Rabi model: bounds on ⟨a†a⟩

A doublet (σz = ±1, σ₊ = σ₋† = |↑⟩⟨↓|) couples to an untruncated oscillator a. In units of a's quantum,
H = a†a + 1.5σz + 0.6(a + a†)(σ₊ + σ₋).
Enclose ⟨a†a⟩ in the lowest of the states that H connects to |0,↓⟩ (no quanta).

Bounds are rounded outwards (lower ones down, upper ones up), and pivots are rounded down. Widths come from the printed numbers.

aσ₊ annihilates |0,↓⟩, and a†σ₊ and a†σ₋ alternately generate |0,↓⟩, |1,↑⟩, |2,↓⟩, |3,↑⟩, |4,↓⟩, …. In this chain d(n) = ⟨n|H|n⟩ and β(n) = ⟨n−1|H|n⟩², counting sites from 0.
|2j,↓⟩: d(2j) = 2j − 1.5, β(2j) = 0.36(2j).
|2j+1,↑⟩: d(2j+1) = (2j+1) + 1.5 = 2j + 2.5, β(2j+1) = 0.36(2j+1).
Thus d = −1.5, 2.5, 0.5, 4.5, 2.5, 6.5, 4.5, 8.5, … and β = 0, 0.36, 0.72, 1.08, 1.44, 1.8, 2.16, 2.52, ….

The lowest state is a trial state for H + εa†a, whose lowest level therefore obeys E(ε) ≤ E(0) + ε⟨a†a⟩. So E(0) is needed from above, and E(±ε) from below. The state ψ = (100, −16, 7, −1) has Σψ² = 10306 and Σdψ² = −15000 + 640 + 24.5 + 4.5 = −14331, and the links subtract 2(1600√0.36 + 112√0.72 + 7√1.08) ≥ 2124.6, so ⟨H⟩ ≤ (−14331 − 2124.6)/10306 ≤ −1.5967. Its own value of a†a, (256 + 98 + 3)/10306 ≈ 0.0346, is no bound.

For ε = 0.05, d(2j) = 2.1j − 1.5 and d(2j+1) = 2.1j + 2.55. For any weight q > 0, a link can lower the energy by at most qψ(n)² + (β/q)ψ(n−1)², by a completed square. So H ≥ diag R, with R(n) = d(n) − q(n) − β(n+1)/q(n+1) and q(0) = 0. The weights q(2j) = 0.8(2j) and q(2j+1) = 0.8(2j+1) give
R(2j) = 2.1j − 1.5 − 0.8(2j) − 0.45 = 0.5j − 1.95,
R(2j+1) = 2.1j + 2.55 − 0.8(2j+1) − 0.45 = 0.5j + 1.3.
Beyond site 3, R(n) ≥ R(4) = −0.95 ≥ x = −1.5952, so there the pivots of H − x, eliminated inwards by p(n) = d(n) − x − β(n+1)/p(n+1), are at least q(n). From q(4) = 3.2, rounding down:
p(3): 6.2452 − 1.44/3.2 → 5.7952
p(2): 2.1952 − 1.08/5.7952 → 2.0088
p(1): 4.1452 − 0.72/2.0088 → 3.7867
p(0): 0.0952 − 0.36/3.7867 → 0.0001
All are positive, so E(0.05) ≥ −1.5952.

For ε = −0.05, d(2j) = 1.9j − 1.5 and d(2j+1) = 1.9j + 2.45. The same q gives R(2j) = 0.3j − 1.95 and R(2j+1) = 0.3j + 1.2. Beyond site 3, R(n) ≥ R(4) = −1.35 ≥ x = −1.5988, and from q(4) = 3.2:
p(3): 5.9488 − 1.44/3.2 → 5.4988
p(2): 1.9988 − 1.08/5.4988 → 1.8023
p(1): 4.0488 − 0.72/1.8023 → 3.6493
p(0): 0.0988 − 0.36/3.6493 → 0.0001
So E(−0.05) ≥ −1.5988.

Hence ⟨a†a⟩ ≥ (−1.5952 + 1.5967)/0.05 = 0.03 and ⟨a†a⟩ ≤ (−1.5967 + 1.5988)/0.05 = 0.042. With more digits in the energies, and ⟨a†a⟩ ≈ 0.0358 as the scale:
last site kept | ε | lower | upper | width/⟨a†a⟩
1 | ±0.1 | −0.09 | 1.62 | 48
1 | ±0.01 | −1.04 | 1.09 | 59
1 | ±0.001 | −10.6 | 10.7 | 595
3 | ±0.1 | 0.0328 | 0.0392 | 0.18
3 | ±0.01 | 0.028 | 0.044 | 0.45
3 | ±0.001 | −0.04 | 0.11 | 4.2
7 | ±0.1 | 0.0335 | 0.0386 | 0.14
7 | ±0.01 | 0.03552 | 0.03602 | 0.014
7 | ±0.001 | 0.035744 | 0.035795 | 0.0014

The curvature −E″(0) ≈ 0.049 adds about 0.049|ε| to the width at small ε, while errors in the energies are divided by |ε|. From the row with last site 7 and ε = ±0.001, 0.035744 ≤ ⟨a†a⟩ ≤ 0.035795.